Closing an energy window from both sides: 11 electrons in 9 orbitals of the radical C[B]F with its B–F bond stretched to 2.90 Å

The radical CH₃BF (SMILES C[B]F), with its B–F bond stretched from 1.32 to 2.90 Å. Its heavy atoms lie in the xy plane. Bond lengths in Å: C–H6 1.09. We keep 11 electrons in 9 localized ROHF/cc-pVDZ orbitals of the doublet, and freeze the other 12. Filled in the mean field: 1 = σ(B–F), 2 = s(F), 3 = p(F), 4 = pz(F), 5 = σ(C–H6). Half filled: 6 = sp(B). Empty: 7 = pz(B), 8 = p(B), 9 = σ*(C–H6).

H = Σ h_pq E_pq + ½ Σ (pq|rs)(E_pq E_rs − δ_qr E_ps), where E_pq = a_p†a_q + b_p†b_q, and a and b annihilate up and down electrons. Our bounds are for this finite model, defined by these rounded integrals, with h_pq = h_qp, (pq|rs) = (qp|rs) = (rs|pq) and all others zero. Repulsion integrals under 10 were replaced by their mean field. All energies are in millihartree.
h11 = −5455, h22 = −7024, h33 = −6130, h44 = −6134, h55 = −2769, h66 = −2876, h77 = −2389, h88 = −2851, h99 = −1875, h12 = −101, h13 = −2, h15 = 4, h16 = 966, h18 = −838, h25 = −1, h26 = −55, h28 = −28, h35 = 1, h36 = 65, h38 = 97, h45 = −1, h47 = 192, h56 = −1, h57 = 38, h58 = −18, h59 = −26, h68 = 517, h69 = 26, h79 = −60, h89 = 35
(11|11) = 644, (11|22) = 709, (11|33) = 665, (11|44) = 665, (11|55) = 157, (11|66) = 285, (11|77) = 226, (11|88) = 297, (11|99) = 153, (22|22) = 902, (22|33) = 850, (22|44) = 851, (22|55) = 134, (22|66) = 243, (22|77) = 174, (22|88) = 252, (22|99) = 131, (33|33) = 871, (33|44) = 786, (33|55) = 136, (33|66) = 238, (33|77) = 176, (33|88) = 249, (33|99) = 133, (44|44) = 873, (44|55) = 135, (44|66) = 238, (44|77) = 177, (44|88) = 249, (44|99) = 132, (55|55) = 675, (55|66) = 228, (55|77) = 269, (55|88) = 254, (55|99) = 623, (66|66) = 499, (66|77) = 426, (66|88) = 415, (66|99) = 221, (77|77) = 480, (77|88) = 417, (77|99) = 258, (88|88) = 458, (88|99) = 244, (99|99) = 630
(12|12) = 128, (13|13) = 35, (14|14) = 35, (16|16) = 80, (18|18) = 64, (23|23) = 170, (24|24) = 171, (26|26) = 18, (28|28) = 15, (34|34) = 43, (57|57) = 14, (59|59) = 149, (67|67) = 52, (68|68) = 54, (78|78) = 24
(11|12) = 31, (11|16) = −134, (11|18) = 112, (11|28) = 14, (11|38) = −10, (11|47) = −20, (11|68) = −76, (22|12) = −26, (22|16) = −183, (22|18) = 158, (22|26) = 24, (22|36) = −14, (22|38) = −16, (22|47) = −32, (22|68) = −82, (33|16) = −166, (33|18) = 142, (33|26) = 11, (33|36) = −14, (33|38) = −16, (33|47) = −28, (33|68) = −76, (44|16) = −166, (44|18) = 142, (44|26) = 11, (44|36) = −12, (44|38) = −14, (44|47) = −32, (44|68) = −76, (55|16) = 27, (55|18) = −26, (55|56) = 18, (55|57) = −60, (55|58) = 30, (55|68) = 12, (55|69) = −11, (66|12) = 13, (66|16) = 71, (66|18) = −31, (66|26) = −12, (66|56) = −17, (66|57) = 22, (66|58) = −12, (66|59) = 26, (66|68) = 18, (77|12) = 13, (77|16) = 74, (77|18) = −55, (77|26) = −12, (77|56) = −14, (77|57) = 27, (77|58) = −11, (77|59) = 30, (77|68) = 13, (88|12) = 19, (88|16) = 48, (88|18) = −47, (88|26) = −11, (88|28) = 10, (88|56) = −13, (88|57) = 21, (88|58) = −12, (88|59) = 29, (99|16) = 26, (99|18) = −24, (99|56) = 19, (99|57) = −54, (99|58) = 28, (99|59) = −15, (99|68) = 12, (99|69) = −10
(12|26) = −47, (12|28) = 44, (13|23) = 12, (13|36) = −12, (13|38) = 11, (14|24) = 12, (14|46) = −12, (14|48) = 11, (16|18) = −63, (16|47) = 10, (16|68) = 21, (17|67) = 18, (26|28) = −16, (59|69) = 10, (59|79) = −23, (59|89) = 12

We want a narrow window on the energy E of the lowest doublet. Is the lower bound or the trial state more at fault? The variational 2-RDM (two-electron reduced density matrix) lower bound, or bootstrap, is a semidefinite program. Its unknowns are the one- and two-body moments (expectation values), and it minimizes ⟨H⟩ under conditions that the true state meets. The moments that it finds, the minimizer, need not be those of any state. They can be taken real, and averaged over spin rotations. For an open shell, averaging over rotations makes the program smaller but the bound weaker. We start with the sum rules ⟨N⟩ = 11, ⟨E_pq N⟩ = 11⟨E_pq⟩ and ⟨S²⟩ = ¾, and with ⟨O†O⟩ ≥ 0 for every O that removes two electrons (the P condition), adds two (Q) or moves one (G). At each step we try further conditions, going on to larger ones, up to a limit, if none gains much. We shortlist them by their results, and from that list keep the cheapest that gains at least nine tenths as much as the best. We then try some larger trial states, and take the smallest that would gain more than that condition did. As if full CI were out of reach, we allow at most 5140 coefficients.

For orbital 1, say, n1 = E11, m1 = 2 − n1, q1 = n1 − 1, S1 is its spin, and z1, s1 and d1 project on zero, single and double occupation. A configuration lists the number of electrons in each orbital. The upper bound comes from a cheap configuration-interaction (CI) trial state, here CI in the configurations 222221000, 222201002, 022222010, 022221020, 122221010, 122220200, 122122100, 222201200 and 202222010, at −32409.086. Its main configurations, with their weights rounded down, are 222221000 95.3%, 122221010 1.6%, 022221020 1.1%, 022222010 0.97%, 222201002 0.72%, 122220200 0.14%. We start from the minimizer's likeliest configuration, and add others, now and later, in order of their gains in perturbation theory. Numbers are computed in floating point unless they are called proved. Proved bounds are rounded outwards. Unproved energies and gains can be off by 1 in their last digit, as we round them so that they add up. Working uses the printed numbers, an expectation value given without working uses the unrounded moments, and a 0 may be a small number rounded.

Step 1. P, Q and G give −32427.184, which leaves a gap of 18.098. We show a few of the moments, rounded, in units of 10⁻⁴. We mostly pick ones that differ a lot from the trial state's, or that a test below depends on.
moment | meaning | trial state | minimizer
d7 | pz(B) doubly occupied | 15 | 201
m1 | holes in σ(B–F) | 609 | 2557
s6 | sp(B) singly occupied | 9887 | 8674
m5n7 | holes in σ(C–H6) times electrons in pz(B) | 3 | 240
m5n9 | holes in σ(C–H6) times electrons in σ*(C–H6) | 291 | 367
S6·S7 | spin correlation of sp(B) and pz(B) | 0 | 46
E81 | an electron from σ(B–F) to p(B) | −1515 | −1013
Against the trial state, the minimizer changes the terms of H that move no electrons by +70.04. Among the others, it saves most on moving an electron from σ(B–F) to p(B) (−28.10), then an electron from σ(B–F) to sp(B) (−13.36).

Erdahl's T1 condition is ⟨O†O + OO†⟩ ≥ 0 for any sum O of products of three annihilators. The three-body terms cancel. T2 is like T1, but for products of a creator followed by two annihilators. The negative eigenvalues of the whole T1 matrix, over spin orbitals, add up to −2573 in those units, with most weight on products of the orbitals 159 (12%), 668 (8%), 166 (7%) and 667 (7%). Those of T2 add up to −11925, led by 1†16 (5%), 1†17 (5%), 8†18 (4%) and 1†18 (4%).

To find the numbered tests, we scan thousands of simple inequalities at the minimizer, and pick a few that it breaks, favouring short ones with a large estimated gain.

(1) The spin of sp(B) can couple to pz(B) only while that holds one electron, and S6·S7 is −¾ in a singlet and ¼ in a triplet. So S6·S7 ≤ ¼ s7.
⟨¼ s7 − S6·S7⟩ = ¼(97) − 46 = −21.75, which is impossible. The trial state gives 0.5.

(2) An odd number of electrons in σ(C–H6), pz(B) and σ*(C–H6) leaves a net spin. With Y = m5 − n7 − n9 + 1 and T = S5 + S7 + S9, Y + 2Tz is odd, so its square is at least 1, and averaging over rotations gives 3Y² + 4T² ≥ 3.
⟨Y²⟩ = ⟨1 + 3 m5 − n7 − n9 + 2 z5 + 2 d7 + 2 d9 − 2 m5n7 − 2 m5n9 + 2 n7n9⟩ = 10000 + 3(201) − 499 − 195 + 2(93) + 2(201) + 2(90) − 2(240) − 2(367) + 2(165) = 9793
⟨T²⟩ = ⟨¾ s5 + ¾ s7 + ¾ s9 + 2 S5·S7 + 2 S5·S9 + 2 S7·S9⟩ = ¾(14) + ¾(97) + ¾(15) + 2(−13) + 2(−5) + 2(2) = 62.5
⟨3Y² + 4T² − 3⟩ = 3(9793) + 4(62.5) − 30000 = −371, which is impossible. The trial state gives 0.

Braces limit O to some orbitals. Three sets in braces give the orbitals for each of O's three factors. Doublet or quartet limits O to that spin. We can ask that a few orbitals have a positive reduced density matrix, with only the electron numbers and spins that the other orbitals can complete. Its higher moments are new unknowns, shared with any other condition on those orbitals.
A condition's cost is its number of Lagrange multipliers: one for an equation or inequality, and r(r + 1)/2 for each spin block with r rows, which makes 10044 for P, Q and G. Its least eigenvalue is that of its matrix at the current minimizer, in the moments' units, with a row for each distinct product of operators. Its gain is the rise in the bound when we add it and solve again. A density matrix has a row for each allowed state. Higher moments are chosen to make the least eigenvalue as large as possible, even where kept conditions share them.
To search for good orbitals for a type of condition, we estimate the gains of many choices, solve with up to three of the most promising, and list the best. Other candidates may just take the orbitals of a numbered test. In all we solve with 12 conditions, and list 8.
condition | cost | least eigenvalue | gain
(1) alone | 1 | – | 0.072
(1) for every choice of orbitals | 72 | – | 0.106
(2) for every choice of orbitals | 84 | – | 0.127
density matrix of {5,7,9} | 105 | −2.7 | 0.724
T1 on {6,7}{5,6,8}{1,6,7,8} | 423 | −104 | 1.617
T2 on {1,6,8} | 423 | −244 | 0.997
T1 on {1,5,6,7,8} | 875 | −185 | 2.460
quartet T2 on {1,4,5,7,8}†{1,6,7,8}{5,6,7,8} | 1275 | −115 | 1.411
We keep T1 on {1,5,6,7,8}, and the gap falls to 15.638.

We can also lower the upper bound. The trial state has 11 coefficients, one for each spin-adapted configuration, and we try some with more.
trial state | coefficients | fall in energy
CI with a fixed number of electrons in each group of orbitals (2 in {1,8}, 2 in {2}, 2 in {3}, 2 in {4}, 2 in {5,9}, 1 in {6,7}) | 34 | −6.363
CISD (up to two electrons moved from 222221000) | 414 | 7.823
CI with at most one singly occupied orbital | 504 | 2.661
multireference CISD (up to two electrons moved from 222221000 or 122221010) | 892 | 9.275
We move to CISD (up to two electrons moved from 222221000), at −32416.909, and the gap falls to 7.815.

Step 2.
moment | meaning | trial state | minimizer
m1 | holes in σ(B–F) | 1693 | 2505
s6 | sp(B) singly occupied | 9024 | 8428
z5 | σ(C–H6) empty | 66 | 91
m5n7 | holes in σ(C–H6) times electrons in pz(B) | 5 | 142
E81 | an electron from σ(B–F) to p(B) | −1169 | −993

The negative eigenvalues of T1 add up to −1116, led by 159 (18%), 579 (13%), 589 (10%) and 569 (6%). Those of T2 add up to −5713, led by 1†16 (4%), 6†59 (4%), 5†15 (4%) and 8†18 (3%).

(3) The spin of σ(C–H6) can't pair fully with pz(B) and p(B) at once. They have spin j ≤ 1, and its product with a spin ½ is at least −(j + 1)/2. So S5·(S7 + S8) ≥ −s5.
⟨s5 + S5·S7 + S5·S8⟩ = 12 + (−15) + (−17) = −20, which is impossible. The trial state gives 3.1.

(4) An odd number of electrons in σ(C–H6), pz(B) and σ*(C–H6) leaves a net spin. With Y = m5 − n7 − n9 + 1 and T = S5 + S7 − S9, Y + 2Tz is odd, so 3Y² + 4T² ≥ 3.
⟨Y²⟩ = ⟨1 + 3 m5 − n7 − n9 + 2 z5 + 2 d7 + 2 d9 − 2 m5n7 − 2 m5n9 + 2 n7n9⟩ = 10000 + 3(194) − 388 − 193 + 2(91) + 2(139) + 2(89) − 2(142) − 2(362) + 2(89) = 9809
⟨T²⟩ = ⟨¾ s5 + ¾ s7 + ¾ s9 + 2 S5·S7 − 2 S5·S9 − 2 S7·S9⟩ = ¾(12) + ¾(109) + ¾(16) + 2(−15) − 2(−5) − 2(6) ≈ 71
⟨3Y² + 4T² − 3⟩ = 3(9809) + 4(71) − 30000 = −289, which is impossible. The trial state gives 42.

T2′ extends T2 by letting each of its two squares add its own single annihilators, on any of the same orbitals, to O.
We solve with 18 conditions, and list 9. From a long list like this one we also drop some at random, but never the best of all.
condition | cost | least eigenvalue | gain
(3) alone | 1 | – | 0.043
density matrix of {5,7,8} | 105 | −1.5 | 0.240
density matrix of {5,7,9} | 105 | −1.6 | 0.615
T1 on {5,6,7,9} | 220 | −23 | 0.343
(4) for every choice of orbitals | 252 | – | 0.078
T1 on {6,7}{5,6,8}{1,6,7,8} | 423 | 1.5 | 0.000
T1 on {1,5,6,7,8,9} | 2695 | −42 | 1.390
T2′ on {1,6,7,8} | 2928 | −102 | 0.847
T2 on {1,5,6,8}†{1,5,6}{1,5,6,8,9} | 4236 | −59 | 0.639
The last addition has cut the gain of T1 on {6,7}{5,6,8}{1,6,7,8} from 1.617 to 0.000. We keep T1 on {1,5,6,7,8,9}, and the gap falls to 6.425.

trial state | coefficients | fall in energy
the same CI with 122202002, 022220210, 122201012, 022202012, 022201022, 022122110, 022212011 and 022211021 added | 426 | 2.842
multireference CISD (up to two electrons moved from 222221000 or 122222000) | 612 | 1.372
CISDT (up to three electrons moved from 222221000) | 1794 | 2.722
CI with at most three singly occupied orbitals | 3024 | 3.261
We move to the same CI with 122202002, 022220210, 122201012, 022202012, 022201022, 022122110, 022212011 and 022211021 added, at −32419.751, and the gap falls to 3.583.

Step 3.
moment | meaning | trial state | minimizer
d7 | pz(B) doubly occupied | 84 | 131
m4 | holes in pz(F) | 15 | 144
n7 | electrons in pz(B) | 189 | 341
m1n8 | holes in σ(B–F) times electrons in p(B) | 1451 | 1659
E61 | an electron from σ(B–F) to sp(B) | 2865 | 2968
Against the trial state, the minimizer changes the terms of H that move no electrons by +18.55. Among the others, it saves most on moving an electron from σ(B–F) to sp(B) (−5.30), then an electron from σ(B–F) to p(B) (−5.29).

The negative eigenvalues of T1 add up to −514, led by 667 (10%), 459 (8%), 359 (7%) and 579 (7%). Those of T2 add up to −3740, led by 1†16 (5%), 8†17 (5%), 8†18 (4%) and 6†18 (3%).

(5) An odd number of electrons in σ(B–F), sp(B), pz(B) and p(B) leaves a net spin. With Y = m1 − q6 − n7 − n8 and T = S1 + S6 − S7 + S8, Y + 2Tz is odd, so 3Y² + 4T² ≥ 3.
⟨Y²⟩ = ⟨1 + m1 + n7 + n8 + 2 z1 − s6 + 2 d7 + 2 d8 − 2 m1q6 − 2 m1n7 − 2 m1n8 + 2 q6n7 + 2 q6n8 + 2 n7n8⟩ = 10000 + 2446 + 341 + 1085 + 2(440) − 8443 + 2(131) + 2(248) − 2(1430) − 2(344) − 2(1659) + 2(−169) + 2(102) + 2(89) = 245
⟨T²⟩ = ⟨¾ s1 + ¾ s6 + ¾ s7 + ¾ s8 + 2 S1·S6 − 2 S1·S7 + 2 S1·S8 − 2 S6·S7 + 2 S6·S8 − 2 S7·S8⟩ = ¾(1566) + ¾(8443) + ¾(80) + ¾(589) + 2(32) − 2(9) + 2(−157) − 2(27) + 2(−210) − 2(15) = 7236.5
⟨3Y² + 4T² − 3⟩ = 3(245) + 4(7236.5) − 30000 = −319, which is impossible. The trial state gives 168. Mixing in 319/487 ≈ 66% of the trial state would repair it, so alone it can close at most that much of the gap.

(6) W = 3 S4·S7 − 5 S6·S7 vanishes unless pz(B) has an unpaired electron. If only orbital 4 has one too, W ≥ −9/4, and if only 6 has, W ≥ −5/4. If both have, W is −½ in the quartet and −3 or 4 in the doublets. So W ≥ −3 s7.
⟨3 s7 + 3 S4·S7 − 5 S6·S7⟩ = 3(80) + 3(−64) − 5(27) = −87, which is impossible. The trial state gives 23.4. So alone it can close at most 87/110.4 ≈ 79% of the gap.

Three-positivity is ⟨O†O⟩ ≥ 0 for every O with terms of degree one and three, with the three-body moments as new unknowns.
We solve with 11 conditions, and list 8.
condition | cost | least eigenvalue | gain
(5) alone | 1 | – | 0.018
(6) alone | 1 | – | 0.032
density matrix of {1,6,7,8} | 944 | −1.8 | 1.525
three-positivity on {1,6,8} | 1094 | −38 | 0.429
T1 on {1,6,8}{1,4,5,6}{1,5,6,7,8} | 1730 | −30 | 0.268
quartet T2 on {1,6,7,8}†{5,6,7,8}{1,4,6,7,8,9} | 2628 | −35 | 0.369
T2′ on {1,6,7,8} | 2928 | −89 | 1.151
T2 on {1,6,7,8}†{1,6,7,8}{1,4,6,7,8} | 5476 | −85 | 0.780
The last addition has raised the gain of T2′ on {1,6,7,8} from 0.847 to 1.151. We keep the density matrix of {1,6,7,8}, and the gap falls to 2.058.

trial state | coefficients | fall in energy
the same CI with 122200202, 022212110 and 022121120 added | 431 | 0.287
the same CI with 122200202, 022212110, 022121120, 022211120, 022212020, 222200012, 122200022 and 212202002 added | 437 | 0.523
CI with at most three singly occupied orbitals | 3024 | 0.419
CISDTQ (up to four electrons moved from 222221000) | 3999 | 0.774
The condition gained more, so the trial state stays.

Step 4.
moment | meaning | trial state | minimizer
m1 | holes in σ(B–F) | 2244 | 2462
n7 | electrons in pz(B) | 189 | 275
s6 | sp(B) singly occupied | 8598 | 8452
E61 | an electron from σ(B–F) to sp(B) | 2865 | 2903
E81 | an electron from σ(B–F) to p(B) | −1049 | −1003

The negative eigenvalues of T1 add up to −269, led by 579 (11%), 459 (10%), 667 (9%) and 467 (7%). Those of T2 add up to −1402, led by 5†15 (5%), 1†59 (4%), 8†59 (4%) and 5†58 (4%).

We solve with 12 conditions, and list 9.
condition | cost | least eigenvalue | gain
T1 on {4,5,7,8,9} | 875 | −5.2 | 0.032
density matrix of {5,6,7,8} | 944 | −0.50 | 0.268
three-positivity on {5,7,9} | 1094 | −8.1 | 0.116
T2′ on {1,6,7,8} | 2928 | 0.56 | 0.000
T2 on {4,5,6,7,8,9}†{4,5,7,9}{4,5,7,9} | 5322 | −13 | 0.093
T1 on {5,6,7,8}{1,3,4,6,7}{1,6,7,8,9} | 8031 | −20 | 0.182
quartet T2 on {5,6,7,8,9}†{1,4,5,6,7,8,9}{3,4,5,6,7,8,9} | 9870 | −13 | 0.262
T1 on {1,3,4,5,6,7,8,9} | 15792 | −21 | 0.247
three-positivity on {5,6,7,8,9} | 21330 | −25 | 0.652
We keep three-positivity on {5,6,7,8,9}, and the gap falls to 1.406.

trial state | coefficients | fall in energy
the same CI with 122200202, 022212110, 022121120, 022211120, 022212020, 222200012, 122200022 and 212202002 added | 437 | 0.523
multireference CISD (up to two electrons moved from 222221000, 122222000 or 122221010) | 978 | −0.220
CI with at most three singly occupied orbitals | 3024 | 0.419
CISDTQ (up to four electrons moved from 222221000) | 3999 | 0.774
We move to CISDTQ (up to four electrons moved from 222221000), at −32420.525, and the gap falls to 0.632.

We stop here, at our limit of four steps.

These four additions cost 25844. Leaving out each addition in turn would lose 0.000, 0.086, 1.089 and 0.652. So T1 on {1,5,6,7,8} could now be dropped. For comparison, with the last trial state, P, Q and G would leave 1.971 with all of T1 at a cost of 32490, or 0.351 with all of T2′ at a cost of 332028.

For the member of the multiplet with Sz = S, which S₊ annihilates, instead of the average over rotations, P, Q and G alone would cost 29151 and leave an energy gap of 2.367.

For the conditions that we kept, the Lagrange multipliers write H as a constant plus terms with nonnegative expectation values (a sum-of-squares certificate, too long to print). Rounding them and the trial state, checking in exact arithmetic and rounding the result outwards proves −32421.158 ≤ E ≤ −32420.524.
Evaluating the certificate in the trial state shows where the remaining gap is, rounded so as to add up: 0.028 in P, 0.127 in Q, 0.133 in G, 0.048 in T1 on {1,5,6,7,8,9}, 0.165 in the density matrix of {1,6,7,8} and 0.131 in three-positivity on {5,6,7,8,9}. The other condition has under 0.001. Full CI, which is affordable here, gives −32420.540, so 0.015 of the gap is the trial state's own error.